Building a superpotential for the arctan-regularized Coulomb potential, one function at a time

In the continuum in three dimensions, H = −½∇² + V(r) in atomic units, with V(r) = −arctan(4r)/r. Bound the lowest level E with ℓ = 0 and with ℓ = 1 by factorizing H. Errors are relative to the binding energy.

Bounds are rounded outwards (lower ones down, upper ones up). Errors come from the printed numbers, unless stated otherwise.

For ℓ = 0 and any φ(r), let A = d/dr − 1/r + φ. On reduced radial functions H = ½A†A + L, where L = V + ½(φ′ + 2φ/r − φ²), so E ≥ inf L (Barta), as A†A ≥ 0. If the solution of Au = 0 has a finite norm and energy, it gives the upper bound ⟨L⟩. Maximizing inf L is a convex problem. Of 27 candidate terms, each step adds the one that does best and can be rounded and proved in interval arithmetic, with near ties going to the shorter formula. A few of the others, picked by rank, are compared with it, using unrounded and uncertified optima. The tables give each step's bounds, L at a few radii, and the time to round and prove the lower bound. Errors are measured from the middle of the node count's interval.

1. Alone, r/√(0.25 + r²) leaves an error of 5.5%. Using a constant instead would make it 3.2 times as large, and using r e^(−r) instead would make it 4.1 times as large. With φ = 1.09r/√(0.25 + r²), L = −arctan(4r)/r + 1.635/√(0.25 + r²) − 0.59405r²/(0.25 + r²) − 0.545r²/(0.25 + r²)^(3/2) ≥ −0.749, tightest at r ≈ 1.4. Here u = r exp(−1.09√(0.25 + r²)).
2. Adding r/(1 + r²) removes 36% of the error. That gain would be 49% as large with 1/r, 45% with 1/(5 + r) and 8.9% with r/√(25 + r²). With φ = 1.2r/√(0.25 + r²) − 0.22r/(1 + r²), L = −arctan(4r)/r + 1.8/√(0.25 + r²) − 0.72r²/(0.25 + r²) − 0.33/(1 + r²) − 0.6r²/(0.25 + r²)^(3/2) + 0.264r²/((1 + r²)√(0.25 + r²)) + 0.1958r²/(1 + r²)² ≥ −0.735, tightest at r ≈ 2.4. Here u = r (1 + r²)^(0.11) exp(−1.2√(0.25 + r²)).
3. Adding r e^(−r) removes 51% of the error. That gain would be 97% as large with e^(−0.2r), 96% with a constant and 65% with r/(0.25 + r²). With φ = 1.2r/√(0.25 + r²) − 0.6r/(1 + r²) + 0.4r e^(−r), φ′ = 2.4/(1 + 4r²)^(3/2) + 0.6(1 + r)(r − 1)/(1 + r²)² + 0.4(1 − r)e^(−r) and L ≥ −0.722, tightest at r ≈ 0.94.
4. Adding r/(25 + r²) removes 48% of the error. That gain would be 99% as large with r e^(−0.2r). With φ = 1.17r/√(0.25 + r²) − 0.75r/(1 + r²) + 0.6r e^(−r) + 0.65r/(25 + r²), φ′ = 2.34/(1 + 4r²)^(3/2) + 0.75(1 + r)(r − 1)/(1 + r²)² + 0.6(1 − r)e^(−r) − 0.65(5 + r)(r − 5)/(25 + r²)² and L ≥ −0.7161, tightest at r ≈ 0.79 and 2.0.
5. Adding r e^(−2r) removes 90% of the error. That gain would be 92% as large with r/(0.25 + r²). With φ = 0.37r/√(0.25 + r²) − 0.49r/(1 + r²) + 1.134r e^(−r) + 7.868r/(25 + r²) + 0.785r e^(−2r), φ′ = 0.74/(1 + 4r²)^(3/2) + 0.49(1 + r)(r − 1)/(1 + r²)² + 1.134(1 − r)e^(−r) − 7.868(5 + r)(r − 5)/(25 + r²)² + 0.785(1 − 2r)e^(−2r) and L ≥ −0.71034, tightest at r ≈ 0.28, 0.77, 1.6 and 3.1.

A validated node count gives −0.70971250 < E < −0.70971249.
step | lower | error | upper | error | L(0.2) | L(0.72) | L(1.4) | L(2.3) | L(4) | time
1 | −0.749 | 5.5% | −0.7085 | 0.17% | −0.559 | −0.673 | −0.748 | −0.730 | −0.690 | 20 ms
2 | −0.735 | 3.6% | −0.70873 | 0.14% | −0.575 | −0.682 | −0.732 | −0.734 | −0.733 | 30 ms
3 | −0.722 | 1.7% | −0.709614 | 0.014% | −0.648 | −0.716 | −0.718 | −0.710 | −0.682 | 50 ms
4 | −0.7161 | 0.90% | −0.709679 | 0.0047% | −0.6695 | −0.7151 | −0.7118 | −0.7150 | −0.6933 | 90 ms
5 | −0.71034 | 0.088% | −0.7097083 | 0.00059% | −0.70317 | −0.71029 | −0.71020 | −0.70995 | −0.70775 | 0.1 s

Refitting without one term multiplies the final unrounded error by 3.6 (r/√(0.25 + r²)), 16 (r/(1 + r²)), 26 (r e^(−r)), 14 (r/(25 + r²)) and 10 (r e^(−2r)). At step 5 the dual optimum (uncertified), the lowest-energy distribution that these terms can't rule out, puts probabilities 0.048, 0.320, 0.490 and 0.142 at r ≈ 0.277, 0.772, 1.62 and 3.13. Its ⟨r⟩ ≈ 1.50 and ⟨V⟩ ≈ −1.16 compare with the true 1.50 and −1.16.

For ℓ = 1, L = V + ½(φ′ + 4φ/r − φ²).

1. Alone, a constant leaves an error of 3.4%. Using 1/(10 + r) instead would make it 4.1 times as large, and using e^(−0.1r) instead would make it 4.9 times as large. With φ = 0.7, L = 1.4/r − 0.245 − arctan(4r)/r ≥ −0.2743, tightest at r ≈ 2.9. Here u = r² exp(−0.7r).
2. Adding r/√(4 + r²) removes 86% of the error. That gain would be 89% as large with e^(−r). With φ = 0.53 + 0.181r/√(4 + r²), L = 1.06/r − 0.14045 − arctan(4r)/r + 0.4525/√(4 + r²) − 0.09593r/√(4 + r²) − 0.0163805r²/(4 + r²) − 0.0905r²/(4 + r²)^(3/2) ≥ −0.2665, tightest at r ≈ 1.5 and 4.1. Here u = r² exp(−0.53r − 0.181√(4 + r²)).
3. Adding r e^(−0.04r²) removes 21% of the error. That gain would be 92% as large with r/√(1 + r²). With φ = 0.53 + 0.188r/√(4 + r²) − 0.0027r e^(−0.04r²), φ′ = 0.752/(4 + r²)^(3/2) + 0.000108(2r² − 25)e^(−0.04r²) and L ≥ −0.26624, tightest at r ≈ 1.5, 4.0 and 8.4.

A validated node count gives −0.2652820 < E < −0.2652819.
step | lower | error | upper | error | L(0.8) | L(2.1) | L(3.4) | L(5.2) | L(9) | time
1 | −0.2743 | 3.4% | −0.26454 | 0.28% | −0.0799 | −0.2699 | −0.2736 | −0.2686 | −0.2609 | 6 ms
2 | −0.2665 | 0.46% | −0.265246 | 0.014% | −0.2340 | −0.2656 | −0.2663 | −0.2662 | −0.2636 | 20 ms
3 | −0.26624 | 0.36% | −0.265244 | 0.014% | −0.2329 | −0.26571 | −0.26614 | −0.26612 | −0.26621 | 40 ms

At step 3 the dual optimum (uncertified), the lowest-energy distribution that these terms can't rule out, puts probabilities 0.235, 0.678 and 0.087 at r ≈ 1.54, 3.82 and 8.55. Its ⟨r⟩ ≈ 3.70 and ⟨V⟩ ≈ −0.498 compare with the true 3.64 and −0.495.

These factorizations alone put the excitation energy between 0.4434 and 0.4451.